The magnetization curve of the spin-½ Heisenberg bond-alternating diamond chain

Each cell n ∈ ℤ has spins aₙ, bₙ and cₙ of length ½ (ħ = 1), and

H = H₀ − h Sᶻ_total, with H₀ = Σₙ [aₙ·bₙ + aₙ·cₙ + 0.5 (bₙ·aₙ₊₁ + cₙ·aₙ₊₁) + 0.25 bₙ·cₙ].

Bound M, the ground state's Sᶻ per cell, for h ≥ 0.

Bounds on energies, M and h are rounded outwards (lower ones down, upper ones up). Widths come from the printed bounds.

Let e(h) be the ground-state energy per cell. At h = 1.4, the translates of

K = a₁·b₁ + a₁·c₁ + 0.5 b₁·a₂ + 0.5 c₁·a₂ + 0.25 b₁·c₁ − aᶻ₁ − 0.4 aᶻ₂ − 1.4 bᶻ₁ − 1.4 cᶻ₁

add up to H. The sectors of K begin at 2.9125 for total Sᶻ = −2 (1 state), 0.090 for −1 (4), −1.812 for 0 (6), −1.834 for 1 (4) and −1.2875 for 2 (1). So e(1.4) ≥ −1.834.

Below, L ≤ e comes in the same way from clusters of up to ten spins, with the best added operator that cancels between translates. These are separate certificates, which are not printed, and L(1.4) = −1.78546 improves on the bound from K. A matrix-product state with ⟨H₀⟩ ≤ ε and magnetization m (both rounded safely) gives e ≤ U = ε − hm, rounded up. Reversing all spins shows that M ≥ 0 for h > 0. A ground state at h is a trial state at h′, so (h′ − h)M ≤ U(h) − L(h′), and the best h′ on each side gives the last column. A cluster certificate proves M = 1.5 for h > 2.251.

h | ε | m | U | L | proved M
0 | −1.08473 | 0.5 | −1.0847 | −1.08573 | within ±0.51
0.2 | −1.08473 | 0.5 | −1.18473 | −1.18546 | 0.4950 to 0.5007
0.4 | −1.08473 | 0.5 | −1.28473 | −1.28543 | 0.4975 to 0.5008
0.6 | −1.08473 | 0.5 | −1.38473 | −1.38541 | 0.4983 to 0.5010
0.8 | −1.08473 | 0.5 | −1.48473 | −1.48541 | 0.4987 to 0.5013
1 | −1.08473 | 0.5 | −1.58473 | −1.58542 | 0.4990 to 0.5019
1.2 | −1.08473 | 0.5 | −1.68473 | −1.68544 | 0.4992 to 0.5037
1.4 | −1.08473 | 0.5 | −1.78473 | −1.78546 | 0.49 to 0.67
1.6 | −0.7314 | 0.7337 | −1.9053 | −1.917 | 0.59 to 0.88
1.8 | −0.461 | 0.893 | −2.0684 | −2.08 | 0.75 to 1.03
2 | −0.1575 | 1.0525 | −2.2625 | −2.2727 | 0.91 to 1.20
2.2 | 0.3553 | 1.2952 | −2.4941 | −2.5012 | 1.10 to 1.47
2.4 | 0.8125 | 1.5 | −2.7875 | −2.7875 | 1.5

The trial energy −1.08473 − 0.5h exceeds L(0) by at most 0.001 and L(1.4) by at most 0.00073, so 0.5 − 0.001/h ≤ M ≤ 0.5 + 0.00073/(1.4 − h) in between. For 0.35 ≤ h ≤ 1.05, this keeps M within 0.4971 to 0.5021, where 1/2 is 1/3 of saturation. The trial state at h = 0 has, averaged over n, ⟨aᶻₙ⟩ = −0.266, ⟨bᶻₙ⟩ = 0.383, ⟨cᶻₙ⟩ = 0.383, ⟨aₙ·bₙ⟩ = −0.455, ⟨aₙ·cₙ⟩ = −0.455, ⟨bₙ·aₙ₊₁⟩ = −0.237, ⟨cₙ·aₙ₊₁⟩ = −0.237 and ⟨bₙ·cₙ⟩ = 0.250.

At h = 0.8, the rows 0.2 and 1.4 give (−1.18546 + 1.48473)/0.6 ≤ M ≤ (−1.48473 + 1.78546)/0.6. That interval depends on the cluster (a run of sites in the order a₁, b₁, c₁, a₂, …) as follows. The row a₁…a₂ beats the −1.834 of K on the same cluster, because K has only simple weights and no other added operator.

best of up to three clusters of each length, by the sum of both L | L(0.2) | L(1.4) | M(0.8) | width, as a part of saturation | time
a₁…a₂ | −1.447 | −1.821 | 0.06 to 0.57 | 34% | 0.09 s
c₁…a₃ | −1.326 | −1.82 | 0.26 to 0.56 | 20% | 0.1 s
a₁…c₂ | −1.209 | −1.809 | 0.459 to 0.541 | 5.5% | 0.2 s
a₁…a₃ | −1.1914 | −1.7892 | 0.488 to 0.508 | 1.3% | 0.3 s
c₁…a₄ | −1.1902 | −1.7885 | 0.490 to 0.507 | 1.1% | 0.7 s
a₁…c₃ | −1.1882 | −1.7882 | 0.494 to 0.506 | 0.80% | 2 s
first table (up to 10 spins) | −1.18546 | −1.78546 | 0.4987 to 0.5013 | 0.17% | 15 s

The rounded table can't prove an exactly flat plateau, but it limits how wide one can be. A state of magnetization M has ⟨H₀⟩ ≥ L + hM for every row of the first table. To be a ground state it must lie at or below every trial energy, which is possible only between the fields listed here for chosen values of M.

M | ⟨H₀⟩ ≥ | lowest h | highest h
0 | −1.08573 | 0 | (−1.08473 + 1.08573)/0.5 ≤ 0.01
1/2 | −1.08541 | 0 | (−0.7314 + 1.08541)/(0.7337 − 0.5) ≤ 1.52
1 | −0.2727 | (−0.2727 + 0.461)/(1 − 0.893) ≥ 1.75 | (0.3553 + 0.2727)/(1.2952 − 1) ≤ 2.13